Rydberg blockade on a 23-site patch of the Lieb lattice, at detuning Δ = 0

23 atoms sit on a square grid of spacing 1 (dots are empty):
  .  1  .  .  .  .  .
  2  3  4  5  6  .  .
  .  7  .  8  .  9  .
  . 10 11 12 13 14  .
  . 15  . 16  . 17  .
  .  . 18 19 20 21 22
  .  .  .  .  . 23  .
A radius of 1.6 blockades 46 pairs. No such pair may be doubly excited. In units of half the Rabi frequency, H = −Σ σˣᵢ − Δk on the allowed configurations, where k counts excited atoms and Δ = 0. Bound the lowest energy E₀.

Bounds, including those on Hψ/ψ, ⟨k⟩ and the cliques' levels, are rounded outwards (lower ones down, upper ones up). Widths come from the printed bounds.

Keeping the blockade only inside the cliques {1,4}, {2,3,7}, {5,6,8}, {9,13,14}, {10,11,15}, {12}, {16,18,19}, {17,21,22}, {20,23} enlarges the space, which can only lower the energy. Each clique is then a superatom whose drive grows as √size, with lowest level −√3 > −1.733, −√2 > −1.415 and −√1 = −1, so E₀ ≥ −6×1.733 − 2×1.415 − 1 = −14.228.

Off-diagonal elements are ≤ 0, so E₀ ≥ min Hψ/ψ for any ψ > 0 (Barta). The N(k) configurations with k excitations leave at most F(k) atoms free to be excited. Take ψ = 0.63ᵏ. Then Hψ/ψ (last column) is lowest for an excited set that leaves the most free:
k | N | such a set | its free atoms | F | −k/0.63 − 0.63F ≥
0 | 1 | {} | {1…23} | 23 | −14.49
1 | 23 | {1} | {5…23} | 19 | −13.56
2 | 207 | {1,5} | {7,9…23} | 16 | −13.26
3 | 939 | {1,7,15} | {5,6,8,9,12,13,14,16,17,19…23} | 14 | −13.59
4 | 2303 | {1,5,7,15} | {9,12,13,14,16,17,19…23} | 11 | −13.28
5 | 3041 | {1,5,7,9,12} | {15,17…23} | 8 | −12.98
6 | 2029 | {1,5,7,9,12,15} | {17,19…23} | 6 | −13.31
7 | 599 | {1,5,7,9,12,15,19} | {17,21,22,23} | 4 | −13.64
8 | 72 | {1,5,7,9,12,15,17,19} | {23} | 1 | −13.33
9 | 2 | {1,5,7,9,12,15,17,19,23} | {} | 0 | −14.29
So this ψ gives E₀ ≥ −14.49. From above, ψ = 0.55ᵏ weights the rows by N×0.3025ᵏ, mostly k = 0 (1.2%), k = 1 (8.5%), k = 2 (23.2%), k = 3 (31.9%), k = 4 (23.6%), k = 5 (9.4%) and k = 6 (1.9%). The unrounded weights give ⟨k⟩ ≥ 3.0499, so E₀ ≤ −(2/0.55)⟨k⟩ ≤ −11.09.

Now let ψ be any function of k. Barta gives E₀ ≥ −13.3 if every ratio r(k) = ψ(k+1)/ψ(k) has F(k)r(k) ≤ 13.3 − k/r(k−1). Rounding each down:
  r(0) = 13.3/23 → 0.5782
  r(1) = (13.3 − 1/0.5782)/19 → 0.6089
  r(2) = (13.3 − 2/0.6089)/16 → 0.6259
  r(3) = (13.3 − 3/0.6259)/14 → 0.6076
  r(4) = (13.3 − 4/0.6076)/11 → 0.6106
  r(5) = (13.3 − 5/0.6106)/8 → 0.6389
  r(6) = (13.3 − 6/0.6389)/6 → 0.6514
  r(7) = (13.3 − 7/0.6514)/4 → 0.6384
  r(8) = (13.3 − 8/0.6384)/1 → 0.7686
and finally 13.3 − 9/0.7686 ≈ 1.6 ≥ 0. This is a tridiagonal eigenproblem with squared off-diagonals (k+1)F(k) = 23, 38, 48, 56, 55, 48, 42, 32, 9. Rayleigh's upper bound replaces F(k) by its mean (k+1)N(k+1)/N(k), giving 23, 2²×207/23 ≈ 36.0, 3²×939/207 ≈ 40.8, 4²×2303/939 ≈ 39.2, 5²×3041/2303 ≈ 33.0, 6²×2029/3041 ≈ 24.0, 7²×599/2029 ≈ 14.5, 8²×72/599 ≈ 7.69, 9²×2/72 ≈ 2.25.

Or each excited atom brings its own factor:
atoms | neighbours | factor | true occupation ≈
1, 2, 22, 23 | 1: {2,3,4} | 0.66 | 0.17
5, 10, 14, 19 | 5: {4,6,8} | 0.61 | 0.20
6, 9, 15, 18 | 6: {5,8,9} | 0.66 | 0.17
3, 21 | 3: {1,2,4,7} | 0.35 | 0.09
12 | 12: {8,11,13,16} | 0.79 | 0.26
4, 7, 17, 20 | 4: {1,3,5,7,8} | 0.66 | 0.11
8, 11, 13, 16 | 8: {4,5,6,11,12,13} | 0.44 | 0.05
Of the 9216 configurations, none is worse than the first of these three:
  {2,4,6,11,13,18,20,22} excited, none free: −6/0.66 − 2/0.44 ≥ −13.637
  {2,4,6,10,12,14,18,20,22} excited, none free: −6/0.66 − 2/0.61 − 1/0.79 ≥ −13.636
  none excited, all free: −12×0.66 − 2×0.35 − 4×0.61 − 4×0.44 − 0.79 ≥ −13.610
So E₀ ≥ −13.637, against −14.49 with one factor.

Barta's and Rayleigh's bounds, each optimized separately, with parameters counted after symmetry and widths relative to the 11.323 that driving provably gains:
  ψ(k), from the two tridiagonal eigenvalues (9 parameters): [−13.2989, −11.1105], 19%
  a factor per excited atom (7 parameters): [−13.6169, −11.2589], 21%
  × a function of k (15 parameters, 0.1 s): [−12.7954, −11.2678], 13%
  × a factor per free atom (21 parameters, 0.4 s): [−11.5540, −11.3188], 2.1%
  × pair factors at distance 2 in the blockade graph (35 parameters, 0.9 s): [−11.4926, −11.3196], 1.5%
  eigenvector (all 9216 configurations): [−11.3231, −11.3230]

Elsewhere ψ(k) gives [−4.83, −4.62] at Δ = −4, [−24.29, −20.05] at Δ = 2 and [−180.46, −180.11] at Δ = 20. For large Δ the ends approach −9Δ − 9/Δ and −9Δ − 2.25/Δ.